Error bounds on the spatial extent of nitrosyl chloride

Nitrosyl chloride, ClNO, lies in the yz plane, with z pointing from N to O and Cl on the +y side. It has Cl–N = 2.00 Å, N–O = 1.14 Å and ∠ClNO = 114°. Ĥ is the Coulomb Hamiltonian of 14 electrons (18 more are frozen) in 10 orbitals: 9a′² 10a′² 11a′² 2a″² 3a″² 12a′² 13a′² of Hartree–Fock (RHF) in cc-pVDZ, and the 3 virtual combinations closest to the STO-3G space. Its rounded integrals define a finite-basis problem, not the continuum one. Energies are in mEh, with totals counted from E(RHF) = −588.713 Eh. The Fock levels are 9a′ −972 (50% on O), 10a′ −774 (60% on O), 11a′ −766 (50% on N), 2a″ −729 (58% on O), 3a″ −451, 12a′ −451, 13a′ −426 (57% on Cl), 4a″ 85 (59% on N), 14a′ 109 (53% on N) and 15a′ 775 (54% on N). Percentages are uncertified weights of orbitals on atoms and, below, of vectors in excitations i → a of the RHF determinant (only the largest are listed).

ψ is the lowest of 2528 ¹A′ states (in Cs), and A is the spatial extent, Σr² over the 14 active electrons, about the centre of nuclear charge (in a₀²). Operators are projected on these states. Enclose ⟨A⟩ in ψ from the means E, a and standard deviations σ, Δ of Ĥ, A in trial states φ: the normalized Møller–Plesset wavefunctions through a given order. A sharp floor under the second level may be used. Bounds are rounded outwards. Widths are taken from the printed bounds; other table entries, intermediate steps and diagnostics use unrounded values.

As an exception, ratios quoted in the text come from the printed numbers. Bounds on sin θ are rounded up, and the worst-case cos θ down.

The one-electron matrix of A has the rounded eigenvalues 3.68, 5.53, 5.61, 7.61, 8.25, 8.29, 9.4, 10.78, 10.89, 13.3. Filling the unrounded ones from either end with 7 pairs gives A₋ = 96.7 ≤ A ≤ A₊ = 137.1. Shell by shell, RHF gives 2×10.140 (9a′) + 2×9.650 (10a′) + 2×8.158 (11a′) + 2×8.764 (2a″) + 2×8.338 (3a″) + 2×8.377 (12a′) + 2×8.896 (13a′) ≈ 124.6. The determinant's Δ² = 2×2.52² (2a″ → 4a″) + 2×2.46² (9a′ → 14a′) + 2×1.74² (11a′ → 15a′) + 2×1.63² (10a′ → 14a′) + 2×1.54² (11a′ → 14a′) + 2×1.32² (9a′ → 15a′) + … ≈ 6.84², and its σ² = 454² is 18% 11a′ 2a″ → 4a″ 15a′, 16% 2a″² → 4a″² and 16% 10a′ 2a″ → 4a″ 14a′. The second ¹A′ level (60% 3a″ → 4a″), rounded down, is β = 49. A verified Cholesky factorization of Ĥ − β plus a rank-one term proves that only ψ lies below it (this step needs the whole matrix, and is not timed below).

Write ψ = φ cos θ + χ sin θ, with χ ⊥ φ. Any admixture of levels above β adds to the spread of φ's energy, so (Temple, Eckart) tan θ ≤ σ/(β − E), which for order 2 is 128.6/(49 + 127.1): at worst, sin θ = 0.590 and cos θ = 0.8074. If B ⪰ 0 has mean b in φ, Cauchy–Schwarz gives ⟨B⟩ ≥ ⟨ψ|B|φ⟩²/b ≥ (b cos θ − Δ sin θ)²/b for a positive bracket (Weinhold). Here a = 123.92 and Δ = 5.766. For B = A − 96.7 the bracket is 27.22×0.8074 − 5.766×0.590 = 18.58, so ⟨A⟩ ≥ 96.7 + 18.58²/27.22 ≈ 109.3. For B = 137.1 − A the bracket is 13.18×0.8074 − 5.766×0.590 = 7.24, so ⟨A⟩ ≤ 137.1 − 7.24²/13.18 ≈ 133.2.

The same steps for each trial state, with the milliseconds taken to find it, give:
φ | dimension | ms | E | σ | a | Δ | sin θ ≤ | lower | upper
RHF | 1 | <0.1 | 0.0 | 454 | 124.64 | 6.84 | 0.995 | A₋ | A₊
order 1 | 136 | 6 | −112.0 | 210 | 124.39 | 5.85 | 0.795 | 102.0 | 136.4
order 2 | 1528 | 11 | −127.1 | 129 | 123.92 | 5.77 | 0.590 | 109.3 | 133.2
order 3 | 2528 | 16 | −130.9 | 93.4 | 123.97 | 5.70 | 0.461 | 113.7 | 130.9
order 4 | 2528 | 21 | −132.2 | 70.1 | 123.85 | 5.71 | 0.361 | 116.6 | 129.1
order 6 | 2528 | 34 | −133.1 | 46.0 | 123.84 | 5.69 | 0.245 | 119.5 | 127.2
order 8 | 2528 | 45 | −133.2 | 45.0 | 123.84 | 5.69 | 0.240 | 119.6 | 127.2

Every interval contains the RHF value, 124.64, so the direction of the correlation shift is not decided. The width at order 8 is 9.5 times 0.798, the distance from RHF's 124.643 to the uncertified true 123.845.

Diagonalization (uncertified) gives E₀ = −133.56 and ⟨A⟩ = 123.845, and locates the slack. For some of the trial states, the table compares the bound on sin θ that an exact E₀ would allow with the true value, and then shows what the error χ is made of and how much it changes ⟨A⟩:
φ | E − E₀ | Eckart's √((E − E₀)/(β − E₀)) | true sin θ | χ | unsigned cosine of χ and (A − a)φ | linear term, sin 2θ ⟨χ, Aφ⟩ | ⟨A⟩ − a
order 2 | 6.5 | 0.19 | 0.085 | 48% doubles | 0.043 | −0.042 | −0.070
order 3 | 2.7 | 0.13 | 0.052 | 38% singles | 0.20 | −0.12 | −0.13
order 4 | 1.3 | 0.085 | 0.033 | 45% doubles | 0.0089 | 0.0034 | −0.0024
order 6 | 0.48 | 0.052 | 0.016 | 47% doubles | 0.053 | 0.010 | 0.0083
order 8 | 0.37 | 0.045 | 0.011 | 41% doubles | 0.053 | 0.0064 | 0.0058

At order 3, the bound on sin θ is 8.9 times the truth: it allows for an error only 183 above E₀, while the root-mean-square excitation is 1800.

With order 8's sin θ ≤ 0.240, other observables are bounded too:
observable | range | RHF | a | Δ | lower | upper
electric field gradient at Cl, Σq(3x² − r²)/r⁵ over all other charges q, about that nucleus (in a.u.) | [−10.2, 11.4] | −1.3 | −1.2 | 2.53 | −2.9 | 0.8
occupation of 4a″, the number of electrons in that orbital | [0, 2] | 0 | 0.09 | 0.371 | A₋ | 0.37

Varying ∠ClNO, with new orbitals, order 8 gives:
∠ClNO | β − E | σ | sin θ ≤ | range | a | Δ | lower | upper
90° | 166 | 16.5 | 0.0990 | [94.5, 117.9] | 110.5 | 3.98 | 109.5 | 111.4
114° | 182 | 45.0 | 0.240 | [96.7, 137.1] | 123.8 | 5.69 | 119.6 | 127.2
120° | 180 | 55.6 | 0.295 | [96.7, 141.7] | 126.9 | 6.14 | 120.9 | 131.5
140° | 161 | 113 | 0.574 | [96.8, 155.3] | 135.8 | 7.47 | 116.4 | 148.4
160° | 87 | 374 | 0.974 | [97.6, 164.3] | 141.3 | 8.24 | A₋ | A₊